Lowest level of an octomino with free, hard and attractive walls

· · A B
C D E ·
F G H ·

In the union of these 8 unit squares, a particle has the energy ∫|∇ψ|² + ∮αψ², so that ∂ψ/∂n + αψ = 0 on the boundary. Here α = −2 along the left of A; α = ∞ (hard, ψ = 0) along the left of CF and the top of AB; and α = 0 (free, or Neumann) on every other wall. Bound the lowest eigenvalue λ, in the continuum, and decide its sign. How does λ respond to a change of one wall?

Bounds are rounded outwards (lower ones down, upper ones up). Gaps come from the printed numbers.

Along a straight run of squares, the energy per unit probability is at least the lowest level of an interval with the same length and end coefficients.

direction | runs | length | α at the ends | level ≥
along x | AB | 2 | −2, 0 | −4.006
along x | CDE, FGH | 3 | 0, ∞ | 0.274
along y | AEH | 3 | 0, ∞ | 0.274
along y | B | 1 | 0, ∞ | 2.467
along y | CF, DG | 2 | 0, 0 | 0

No square's two runs are cheaper than A's, so slicing gives λ ≥ −3.732.

From above, try a piecewise bilinear ψ with these corner values:

 ·  ·  0  0  0
 0  8 14  7  2
 0  8 13 15  ·
 0  8 14 16  ·

Summed over A to H, ∫|∇ψ|² = (784 + 184 + 384 + 184 + 192 + 384 + 184 + 30)/6 = 1163/3 and ∫ψ² = (1372 + 268 + 768 + 4252 + 5478 + 768 + 4252 + 7584)/36 = 12371/18. The integral of ψ² is 196/3 where α = −2. So λ ≤ 4626/12371 ≤ 0.3740.

Hersch's method gives each shared edge its own number p, and adds p∫ψ² over that edge to the energy on one side and −p∫ψ² on the other, which changes nothing in total. Each square then separates into intervals with these Robin coefficients at their ends (α at walls), and λ is at least the lowest square's level. The table gives each interval's two coefficients and its ground state, with rounded constants and coordinates measured within the square, and adds up the exact levels, each rounded down.

square | x ends: ground state | y ends: ground state | level ≥
A | (−2, 1.5): cosh(2.01(1−x) + 0.96) | (0.8, ∞): sin(1.96(1−y)) | −4.042 + 3.836 = −0.206
B | (−1.5, 0): cosh(1.62(1−x)) | (0, ∞): cos(πy/2) | −2.631 + 2.467 = −0.164
C | (∞, −1.1): sinh(0.553x) | (0.1, 0): cos(0.311(1−y)) | −0.307 + 0.096 = −0.211
D | (1.1, −0.8): sinh(0.727x + 0.79) | (0.4, 0): cos(0.593(1−y)) | −0.529 + 0.351 = −0.178
E | (0.8, 0): cos(0.791(1−x)) | (0.4, −0.8): cosh(0.908y + 0.47) | 0.625 − 0.825 = −0.200
F | (∞, −1): x | (0, −0.1): cosh(0.322y) | −0.104
G | (1, −0.3): sin(0.568x + 0.52) | (0, −0.4): cosh(0.678y) | 0.322 − 0.460 = −0.138
H | (0.3, 0): cos(0.522(1−x)) | (0, −0.4): cosh(0.678y) | 0.272 − 0.460 = −0.188

Hence λ ≥ −0.211, set by C. Subdividing tightens this. Each row below uses the optimal p on its grid for the lower bound, and Rayleigh–Ritz with piecewise biquadratic functions for the upper one. The best trial state's kinetic energy is 1.69. Graded parts grow as 1:3:5:… from both ends.

parts per side | numbers p | functions | lower | upper | gap/kinetic energy | time
1 | 9 | 37 | −0.193 | 0.184 | 22% | 8 ms
2 equal | 50 | 139 | 0.018 | 0.142 | 7.3% | 20 ms
4 graded | 228 | 535 | 0.093 | 0.125 | 1.9% | 30 ms
8 graded | 968 | 2095 | 0.1132 | 0.1213 | 0.48% | 0.1 s
16 graded | 3984 | 8287 | 0.1187 | 0.1208 | 0.12% | 0.4 s

The attraction is too weak to pull λ below zero, which row 2 above is the first to prove.

With a single wall changed, the same two methods give these enclosures of λ, for seven of the eight walls.

wall | α | lower | upper
left of A | −2 → 0 | 0.4770 | 0.4774
top of AB | ∞ → 0 | −2.626 | −2.620
left of CF | ∞ → 0 | −0.0724 | −0.0704
top of CD | 0 → ∞ | 0.644 | 0.676
right of EH | 0 → ∞ | 0.7906 | 0.8005
right of B | 0 → ∞ | 0.1309 | 0.1346
bottom of FGH | 0 → ∞ | 0.3990 | 0.4052